Intermediate Hamiltonians for a hypernuclear Woods–Saxon well

In the continuum in three dimensions, H = −18∇² + V(r), in MeV and fm, with V(r) = −28/(1 + e^((r − 5)/0.625)). Bound the lowest level E with ℓ = 0 and with ℓ = 1, by splitting off a solvable Coulomb Hamiltonian H₀ and projecting the rest on N functions. Errors, in brackets, are relative to the binding energy.

Bounds are rounded outwards (lower ones down, upper ones up), and the Sturmians' κ and Z in the safe direction. Errors come from the printed numbers.

Write H = H₀ + W with W > 0. By Cauchy–Schwarz, W ≥ Σ|i⟩(B⁻¹)ᵢⱼ⟨j| for any N functions, where Bᵢⱼ = ⟨i|1/W|j⟩. Bazley takes H₀'s lowest eigenstates, so the levels are bounded below by those of an N×N matrix, but capped at the first level of H₀ that is left out. Ritz's upper bound uses ⟨i|W|j⟩ in place of B⁻¹. Integrals and eigenvalues are enclosed in interval arithmetic, and errors are measured from the middle of a validated node count's interval. The tables give that matrix's lowest eigenvalue, the cap, and the resulting bounds.

For ℓ = 0, −21.14985 < E < −21.14984, and the next level is between −6.746 and −6.745. The base potential −99/r leaves W = 99/r − 28/(1 + e^(1.6r − 8)). H₀'s levels begin −1089/8, −1089/32 and −121/8, and its first two reduced radial functions are r e^(−11r/4) and (1 − 11r/8)r e^(−11r/8). In the first, ⟨1/W⟩ ≈ 0.00707745, whose inverse 141.294 replaces ⟨W⟩ ≈ 244.276. For N = 2, with normalized functions, B ≈ [[0.007077448, −0.004630330], [−0.004630330, 0.1027213]] and B⁻¹ ≈ [[145.587, 6.56259], [6.56259, 10.0309]].
N | matrix's lowest | cap | lower | Ritz | lower, next level
1 | 5.17 | −1089/32 | −34.1 (61%) | 109 (615%) | −34.1 (406%)
2 | −25.24 | −121/8 | −25.3 (20%) | −18.7 (12%) | −15.13 (124%)
3 | −23.57 | −1089/128 | −23.6 (12%) | −20.0 (5.4%) | −8.81 (31%)
4 | −23.04 | −5.445 | −23.1 (9.2%) | −20.45 (3.3%) | −8.80 (30%)
6 | −22.67 | −1089/392 | −22.7 (7.3%) | −20.66 (2.3%) | −8.75 (30%)
The cap sets the lower bound on E at N = 1.

The deeper base −270/r, tuned for N = 6, has the levels −1012.5, −2025/8 and −112.5. In its lowest state, ⟨1/W⟩ ≈ 0.000761951, whose inverse 1312.42 replaces ⟨W⟩ ≈ 1997.01. For N = 2, with normalized functions, B ≈ [[0.000761951, −0.000297744], [−0.000297744, 0.00328443]] and B⁻¹ ≈ [[1360.62, 123.344], [123.344, 315.648]].
N | matrix's lowest | cap | lower | Ritz | lower, next level
1 | 299.9 | −2025/8 | −254 (1100%) | 985 (4760%) | −254 (3670%)
2 | 16.63 | −112.5 | −112.5 (432%) | 35.5 (268%) | −113 (1580%)
3 | −15.74 | −2025/32 | −63.3 (199%) | −12.2 (42%) | −63.3 (838%)
4 | −21.14821 | −40.5 | −40.5 (91%) | −20.82 (1.6%) | −40.5 (500%)
6 | −21.2149 | −2025/98 | −21.215 (0.31%) | −21.068 (0.39%) | −20.7 (207%)
The cap sets the lower bound on E at N = 1, 2, 3 and 4.

Bound Coulomb states are not complete, but the Sturmians Sₙ, which are r e^(−κr) times Laguerre polynomials orthonormal in the weight 1/r, are. With a base −Z/r, they make H₀ + 18κ² diagonal, with entries 36κ(n + 1) − Z for n = 0, 1, …. Projecting W on Sₙ/r then proves E ≥ −18κ² if that diagonal plus B⁻¹ is positive, and no omitted entry is negative. Any Z ≥ 94 keeps W positive, and Z is taken about as large as the omitted entries allow. The Ritz column uses its own κ, at which −18κ² is its result. For N = 1, κ = 1.38 and Z = 99 give the entries −49.32 and 0.36, and B⁻¹ ≈ 74.4834 lifts the first to 25. For N = 2, κ = 1.0933 and Z = 117 give the entries −77.6412, −38.2824 and 1.0764. Then B ≈ [[0.01153054, −0.003308049], [−0.003308049, 0.01800161]], and the sum [[13.9118, 16.8241], [16.8241, 20.3599]] has determinant 0.19.
N | κ | Z | lower | Sturmian Ritz | time
1 | 1.38 | 99 | −34.3 (62%) | −13.6 (36%) | 0.2 s
2 | 1.0933 | 117 | −21.52 (1.8%) | −19.8 (6.4%) | 0.5 s
3 | 1.0866 | 156 | −21.26 (0.52%) | −20.87 (1.3%) | 0.8 s
4 | 1.08462 | 195 | −21.176 (0.12%) | −20.99 (0.76%) | 1.0 s
6 | 1.08409 | 273 | −21.1546 (0.022%) | −21.129 (0.099%) | 1.8 s
From below, four Sturmians beat the best result with six bound states.

For ℓ = 1, −15.02226 < E < −15.02225, and the next level is between −0.4882 and −0.4881. With the base −99/r, H₀'s levels begin −1089/32, −121/8 and −1089/128, and its first two reduced radial functions are r²e^(−11r/8) and (1 − 11r/24)r²e^(−11r/12). In the first, ⟨1/W⟩ ≈ 0.0670895, whose inverse 14.9055 replaces ⟨W⟩ ≈ 40.5403. For N = 2, with normalized functions, B ≈ [[0.0670895, −0.0742111], [−0.0742111, 0.244806]] and B⁻¹ ≈ [[22.4251, 6.79799], [6.79799, 6.14563]].
N | matrix's lowest | cap | lower | Ritz | lower, next level
1 | −19.13 | −121/8 | −19.2 (28%) | 6.6 (144%) | −15.2 (3010%)
2 | −17.22 | −1089/128 | −17.3 (15%) | −13.3 (11%) | −8.51 (1640%)
3 | −16.49 | −5.445 | −16.5 (9.8%) | −14.27 (5.0%) | −5.45 (1020%)
4 | −16.18 | −121/32 | −16.2 (7.8%) | −14.53 (3.3%) | −3.79 (676%)
6 | −15.935 | −1089/512 | −15.94 (6.1%) | −14.70 (2.1%) | −3.54 (625%)

The deeper base −260/r, tuned for N = 6, has the levels −4225/18, −8450/81 and −4225/72. In its lowest state, ⟨1/W⟩ ≈ 0.002928631, whose inverse 341.456 replaces ⟨W⟩ ≈ 441.477. For N = 2, with normalized functions, B ≈ [[0.002928631, −0.001189604], [−0.001189604, 0.008483750]] and B⁻¹ ≈ [[362.080, 50.7714], [50.7714, 124.992]].
N | matrix's lowest | cap | lower | Ritz | lower, next level
1 | 106.7 | −8450/81 | −104.4 (595%) | 207 (1480%) | −105 (21400%)
2 | 0.37 | −4225/72 | −58.7 (291%) | 9.3 (162%) | −58.7 (11900%)
3 | −14.601 | −338/9 | −37.6 (150%) | −13.6 (9.5%) | −37.6 (7600%)
4 | −15.0061 | −4225/162 | −26.1 (74%) | −14.72 (2.0%) | −26.1 (5250%)
6 | −15.0386 | −4225/288 | −15.039 (0.11%) | −14.942 (0.53%) | −14.7 (2910%)
The cap sets the lower bound on E at N = 1, 2, 3 and 4.

With Sturmians, the entries are 36κ(n + 2) − Z. For N = 1, κ = 0.951 and Z = 102.6 give the entries −34.128 and 0.108, and B⁻¹ ≈ 34.1656 lifts the first to 0.038. For N = 2, κ = 0.925 and Z = 133 give the entries −66.4, −33.1 and 0.2. Then B ≈ [[0.014130427, −0.0037346114], [−0.0037346114, 0.015053761]], and the sum [[9.33505, 18.7887], [18.7887, 37.9898]] has determinant 1.6.
N | κ | Z | lower | Sturmian Ritz | time
1 | 0.951 | 102.6 | −16.3 (8.5%) | −12.1 (19%) | 0.2 s
2 | 0.925 | 133 | −15.41 (2.6%) | −13.9 (7.5%) | 0.4 s
3 | 0.9172 | 165 | −15.15 (0.85%) | −14.61 (2.7%) | 0.8 s
4 | 0.9149 | 197 | −15.067 (0.30%) | −14.78 (1.6%) | 0.9 s
6 | 0.91385 | 263 | −15.0322 (0.066%) | −14.961 (0.41%) | 1.5 s
From below, six Sturmians beat the best result with six bound states.